A particle in a convex octagon

The vertices are A(1, 0), B(2, 0), C(4, 1), D(5, 2), E(4, 3), F(1, 3), G(0, 2) and H(0, 1). Bound the lowest eigenvalue λ of the continuum −∇² with hard walls.

Bounds are rounded outwards (lower ones down, upper ones up), and mean energies are rounded up. Gaps and errors come from the printed bounds.

Each side has a linear function d that vanishes on it, and a point's distance from it is d/|∇d|.

side | function | length | value at (2, 3/2) | length/distance
AB | d₁ = y | 1 | 3/2 | 2/3
BC | d₂ = 2y + 2 − x | √5 | 3 | 5/3
CD | d₃ = y + 3 − x | √2 | 5/2 | 4/5
DE | d₄ = 7 − x − y | √2 | 7/2 | 4/7
EF | d₅ = 3 − y | 3 | 3/2 | 2
FG | d₆ = x + 2 − y | √2 | 5/2 | 4/5
GH | d₇ = x | 1 | 2 | 1/2
HA | d₈ = x + y − 1 | √2 | 5/2 | 4/5

The area is S = 11, the perimeter P = 12.893, and the last column adds up to Q = 7.8048. As d₁ + d₅ = 3, the inradius is R ≤ 3/(1 + 1) ≤ 1.500. With j = 2.4048255… the first zero of J₀, the classical inequalities for convex regions give:

name | inequality | bound
Hersch | λ ≥ (π/2R)² | 1.096
Makai | λ ≥ (πP/4S)² | 0.8474
Faber–Krahn | λ ≥ πj²/S | 1.651
Pólya–Szegő | λ ≤ j²Q/2S | 2.052
Pólya | λ ≤ (πP/2S)² | 3.390

Next, |∇ψ|² = (1/10)(∂xψ + 3∂yψ)² + (1/10)(3∂xψ − ∂yψ)². The longest chords in these directions are 1×(1, 3) (between B and (3, 3)) and (5/4)×(3, −1) (between F and (19/4, 7/4)). On a chord t×v, the squared derivative along v costs at least π²/t², so λ ≥ π²(1/10 + 8/125) ≥ 1.618.

Barta's bound is the infimum of −∇²φ/φ for a positive φ. With φ = d₁^0.5 d₂^0.5 d₃^0.5 d₄^0.5 d₅^0.6 d₆^0.5 d₇^0.6 d₈^0.2 that ratio is

0.25/d₁² + 1.25/d₂² + 0.5/d₃² + 0.5/d₄² + 0.24/d₅² + 0.5/d₆² + 0.24/d₇² + 0.32/d₈² − 1/(d₁d₂) − 0.5/(d₁d₃) + 0.5/(d₁d₄) + 0.6/(d₁d₅) + 0.5/(d₁d₆) − 0.2/(d₁d₈) − 1.5/(d₂d₃) + 0.5/(d₂d₄) + 1.2/(d₂d₅) + 1.5/(d₂d₆) + 0.6/(d₂d₇) − 0.2/(d₂d₈) + 0.6/(d₃d₅) + 1/(d₃d₆) + 0.6/(d₃d₇) − 0.6/(d₄d₅) + 0.6/(d₄d₇) + 0.4/(d₄d₈) − 0.6/(d₅d₆) + 0.24/(d₅d₈) − 0.6/(d₆d₇) − 0.24/(d₇d₈).

Exact Bernstein coefficients on 15 triangles show it to be at least 1.33. At (2, 1.4), where d = (1.4, 2.8, 2.4, 3.6, 1.6, 2.6, 2, 2.4), it is 1.334. This bound is below Faber–Krahn's.

Crouzeix–Raviart elements prove λ₂ ≥ 3.65, so Temple's bound is mean − variance/(3.65 − mean). The trial states are d₁d₂d₃d₄d₅d₆d₇d₈ times a polynomial. The mean energy and variance below belong to the polynomial that is best for Temple, and Rayleigh's upper bound has its own.

degree | terms | mean | variance | Temple | Rayleigh | gap/Rayleigh | time
0 | 1 | 2.387 | 3.08 | no bound | 2.387 | – | 10 ms
1 | 3 | 2.258 | 2.746 | 0.285 | 2.186 | 87% | 10 ms
2 | 6 | 2.137 | 2.379 | 0.564 | 2.029 | 72% | 20 ms
4 | 15 | 2.088 | 1.945 | 0.842 | 1.951 | 57% | 30 ms
6 | 28 | 2.045 | 1.471 | 1.128 | 1.930 | 42% | 50 ms
8 | 45 | 2.014 | 1.157 | 1.306 | 1.9230 | 32% | 80 ms

Lehmann–Goerisch with 906 quintic finite-element functions gives 1.918555 ≤ λ ≤ 1.918561. Measured from the latter, Temple's error at degree 8 is about 140 times Rayleigh's. At C, with 161.6°, ψ grows as r^1.11, but these polynomials as r².